Quantum bond vibrations in a C₁₅H₁₁⁺ skeleton with two five-membered rings and one six-membered ring

In a Su–Schrieffer–Heeger model without Coulomb terms, 14 π electrons in all, each of spin ½, move on 15 carbon atoms, bonded along 1–2–3–4–5–6–2, 3–11–12–13–14–15–11, 4–10–9–8–7–5. The one-electron matrix h has −t on each of the 17 bonds, and each t is the coordinate of its own untruncated oscillator, with the potential (t − 1)²/κ and the quantum ω. In units of an unstrained bond's hopping, κ = 0.6 and ω = 0.05. Enclose the ground energy E, counted from the free oscillators' zero-point energy.

Bounds are rounded outwards (lower ones down, upper ones up), and both terms of a bond's energy are rounded so as to lower it. The tables' gaps come from the printed numbers.

At t = 1, det(x + h) = (x − 1)(x + 1)(x² + x − 1)(x¹¹ − x¹⁰ − 14x⁹ + 13x⁸ + 69x⁷ − 60x⁶ − 141x⁵ + 115x⁴ + 103x³ − 78x² − 6x + 2). The occupied Hückel levels are −2.481, −2.050, −1.664, −1.246, −1.000, −0.803, −0.618, which before rounding give −19.721. A Lewis structure that doubles 2–6, 3–11, 4–10, 5–7, 8–9, 12–13, 14–15, at t = 1.6, gives E ≤ −7·2.6 = −18.2.

At any geometry the electrons' energy is at least −tr|X| − μ, with X = h − μ, and tr|X| ≤ tr(A + XA⁻¹X)/2 for every matrix A > 0. That is quadratic in the t's, so H lies above a set of softened harmonic oscillators. For μ = 0 and a diagonal A, each atom adds −A/2. A bond gains −ct², with c the mean of 1/A on its two atoms, and its ground energy is −c/(1 − κc) + (ω/2)(√(1 − κc) − 1).
A = 2.1, as in McClelland's bound, gives E ≥ −15·1.05 − 17(0.6667 + 0.0039) = −27.1502. Better, take A = 1.5 on the one atom with one bond, 2 on the nine atoms with two bonds and 2.4 on the five atoms with three bonds:
one bond of type 1–3: c = 13/24, 1 − κc = 27/40, energy −0.8025 − 0.0045
six bonds of type 2–2: c = 1/2, 1 − κc = 7/10, energy −0.7143 − 0.0041
six bonds of type 2–3: c = 11/24, 1 − κc = 29/40, energy −0.6322 − 0.0038
four bonds of type 3–3: c = 5/12, 1 − κc = 3/4, energy −0.5556 − 0.0034
So E ≥ −(1·1.5 + 9·2 + 5·2.4)/2 − 1·0.807 − 6·0.7184 − 6·0.636 − 4·0.559 = −26.9194.

From above, relaxing the bonds to t = 1 + κp, with p the bond order, moves the levels to −3.27, −2.78, −2.27, −1.70, −1.38, −1.09, −0.99, at an elastic cost of 3.648. From the unrounded levels, that determinant gives E ≤ −23.325, and mixing in states with one phonon and one electron–hole pair gives E ≤ −23.353 (30 ms). The unrounded levels' HOMO–LUMO gap goes from 0.480 to 0.882. The tables give upper minus lower bound relative to the upper bound's gain over Hückel, here 3.632. The choice A = |X|, with μ at the Fermi level, makes the inequality exact at one geometry. At the relaxed one its diagonal is 1.32, 2.19, 1.99, 2.06, 2.14, 1.58, 1.78, 1.86, 1.83, 1.82, 2.04, 1.70, 1.75, 1.75, 1.70. The first two rows are worked above, and each later bound is a separate certificate with a full matrix A.
A | E ≥ | gap
a number | −27.1502 | 105%
by number of bonds | −26.9194 | 98%
|X| with every t ≈ 1.35 | no bound: the oscillators are unstable | undefined
|X| at the relaxed geometry | −23.460 | 2.9%
optimized (70 ms) | −23.455 | 2.8%

At the relaxed geometry the comparison potential touches the true one and is convex, so for classical nuclei that geometry is the global minimum (to 10⁻⁶ in energy). The optimized A leaves frequencies of 0.47 to 0.86 times ω. Against the determinant it loses 0.130, 1.7% of that in the potential's minimum and 98.3% in zero-point energy, while the phonon admixture gains 0.028. Uncertified:
bonds | Hückel p | relaxed t | mean t in the lower bound
1–2 | 0.73 | 1.46 | 1.46
2–3 | 0.39 | 1.21 | 1.21
2–6 | 0.53 | 1.31 | 1.30
3–4 | 0.41 | 1.23 | 1.23
3–11 | 0.63 | 1.43 | 1.41
4–5 | 0.51 | 1.30 | 1.30
4–10 | 0.64 | 1.39 | 1.39
5–6 | 0.52 | 1.32 | 1.32
5–7 | 0.59 | 1.34 | 1.34
7–8 | 0.65 | 1.41 | 1.40
8–9 | 0.66 | 1.39 | 1.38
9–10 | 0.63 | 1.38 | 1.38
11–12, 11–15 | 0.47 | 1.25 | 1.25
12–13, 14–15 | 0.77 | 1.50 | 1.48
13–14 | 0.51 | 1.26 | 1.27

one change | range of relaxed t | E ≥, relaxed A | E ≥, optimized A | E ≤ | gap
ω = 0.03 | as above | −23.406 | −23.404 | −23.342 | 1.7%
ω = 0.3 | as above | −24.133 | −24.050 | −23.472 | 15%
ω = 0.5 | as above | −24.671 | −24.483 | −23.549 | 24%
ω = 1 | as above | −26.016 | −25.466 | −23.700 | 44%
κ = 0.1 | 1.04 to 1.08 | −20.343 | −20.343 | −20.322 | 3.5%
κ = 0.2 | 1.08 to 1.16 | −20.964 | −20.963 | −20.924 | 3.2%
κ = 0.3 | 1.11 to 1.24 | −21.586 | −21.585 | −21.529 | 3.1%
κ = 1.2 | 1.35 to 2.05 | unstable | −27.248 | −27.061 | 2.5%
κ = 1.5 | 1.41 to 2.35 | unstable | −29.192 | −28.944 | 2.7%